Bound states of a waveguide junction with three leads

· A · · · ·
B C D · · ·
E F G · · ·
· H I J · ↑
K L · M N O
↓ · · · · ↓

A to O are unit squares. Each arrow continues its row or column to infinity. With hard walls, bound the eigenvalues λₙ of −∇² below the continuum.

Bounds are rounded outwards (lower ones down, upper ones up). Gaps and binding energies come from the printed numbers.

The leads are 1 wide, so the continuum's edge is π² = 9.869604. Cutting off the leads and separating these pieces, with Neumann conditions on all sides that aren't entirely wall, can only lower any level that lies below the edge:

piece | size | hard on | levels/π²
A | 1×1 | left, right, top | too high: 1 + (1/2)² = 5/4
BCDEFG | 3×2 | left, right | (1/3)² + 0 = 1/9; (1/3)² + (1/2)² = 13/36; (2/3)² + 0 = 4/9; (2/3)² + (1/2)² = 25/36; too high: 1 + 0 = 1
HIJ | 3×1 | left, right | (1/3)² + 0 = 1/9; (2/3)² + 0 = 4/9; too high: 1 + 0 = 1
KL | 2×1 | left, right | (1/2)² + 0 = 1/4; too high: 1 + 0 = 1
M | 1×1 | left, bottom | (1/2)² + (1/2)² = 1/2; too high: (1/2)² + (3/2)² = 5/2
N | 1×1 | bottom, top | too high: 0 + 1 = 1
O | 1×1 | right | (1/2)² + 0 = 1/4; too high: (1/2)² + 1 = 5/4

With nine values below 1, at most nine levels lie there. Hard walls around BCDEFG (3×2, with 13/36 and 25/36) prove at least two.

Cut each lead off. A hard wall at the cut raises the levels. A Robin wall with the coefficient κ = √(t − ε), where t is that lead's threshold, can only lower any level that lies below the energy ε. With ε at the edge, finite elements (Lehmann–Goerisch from below, Ritz from above) bracket the count:

lead kept, in widths | Robin levels ≥ | hard levels ≤ | count | time
0 | 2.533, 5.007, 6.148, 6.828, 7.728, 8.374, 9.419, 10.30 | 2.535, 5.012, 6.852, 8.324, 8.913, 9.772, 10.90 | 6 to 7 | 0.7 s
1/2 | 2.534, 5.010, 6.843, 7.530, 8.269, 8.407, 9.471, 10.28 | 2.535, 5.011, 6.847, 8.167, 8.603, 8.686, 9.735, 10.59 | 7 | 0.8 s
3/2 | 2.534, 5.010, 6.845, 7.832, 8.394, 8.456, 9.511, 10.20 | 2.535, 5.011, 6.846, 7.874, 8.422, 8.477, 9.573, 10.39 | 7 | 0.9 s

Putting ε at each level gives the lower bounds below, and trial tails that decay at the rate κ give the upper ones. Binding is the edge minus the upper bound.

n | κ | lower | upper | binding/edge | gap/binding
1 | 2.708 | 2.53409 | 2.53411 | 74.3% | 0.00027%
2 | 2.204 | 5.01035 | 5.01040 | 49.2% | 0.0010%
3 | 1.738 | 6.84536 | 6.84545 | 30.6% | 0.0030%
4 | 1.419 | 7.85285 | 7.85306 | 20.4% | 0.010%
5 | 1.208 | 8.40793 | 8.40829 | 14.8% | 0.025%
6 | 1.184 | 8.46592 | 8.46628 | 14.2% | 0.026%
7 | 0.5767 | 9.53677 | 9.53686 | 3.37% | 0.027%

So exactly seven levels lie below the edge. The maps give the trial probabilities in percent (uncertified), with the sign of ψ, or ± where both signs matter.

n = 1, with under 1% in the leads:
 · <1  ·  ·  ·  ·
 5 21  7  ·  ·  ·
 6 34 16  ·  ·  ·
 ·  6  5 <1  ·  ·
<1 <1  · <1 <1 <1

n = 2, with under 1% in the leads:
  ·  −1   ·   ·   ·   ·
−11 −19  −1   ·   ·   ·
 −6  ±9 +12   ·   ·   ·
  · +17 +22  +1   ·   ·
 <1  +1   ·  <1  <1  <1

n = 3, with under 1% in the leads:
  ·  <1   ·   ·   ·   ·
−11 ±11 +23   ·   ·   ·
−17 ±11 +15   ·   ·   ·
  ·  −8  −2  <1   ·   ·
 <1  −2   ·  <1  <1  <1

n = 4, with 18% in the leads:
  ·  <1   ·   ·   ·   ·
 <1  <1  <1   ·   ·   ·
 <1  −1  <1   ·   ·   ·
  ·  <1  +1  +5   ·   ·
 <1  <1   ·  +7 +19 +49

n = 5, with 8% in the leads:
  ·  <1   ·   ·   ·   ·
 −1  ±1  +1   ·   ·   ·
 −1  ±1  −1   ·   ·   ·
  ·  +8  −9 −16   ·   ·
+17 +20   ·  −9  ±1  +6

n = 6, with 6% in the leads:
  ·  +3   ·   ·   ·   ·
 +2 +12  +1   ·   ·   ·
 −2 −11  −2   ·   ·   ·
  ·  ±4  +7 +12   ·   ·
+12 +13   ·  +8  ±1  −4

n = 7, with 12% in the leads:
  ·  +6   ·   ·   ·   ·
 +3 +15  ±1   ·   ·   ·
 −3  −9  ±3   ·   ·   ·
  ·  +6  +8  −5   ·   ·
−10  ±2   · −13  −3  +1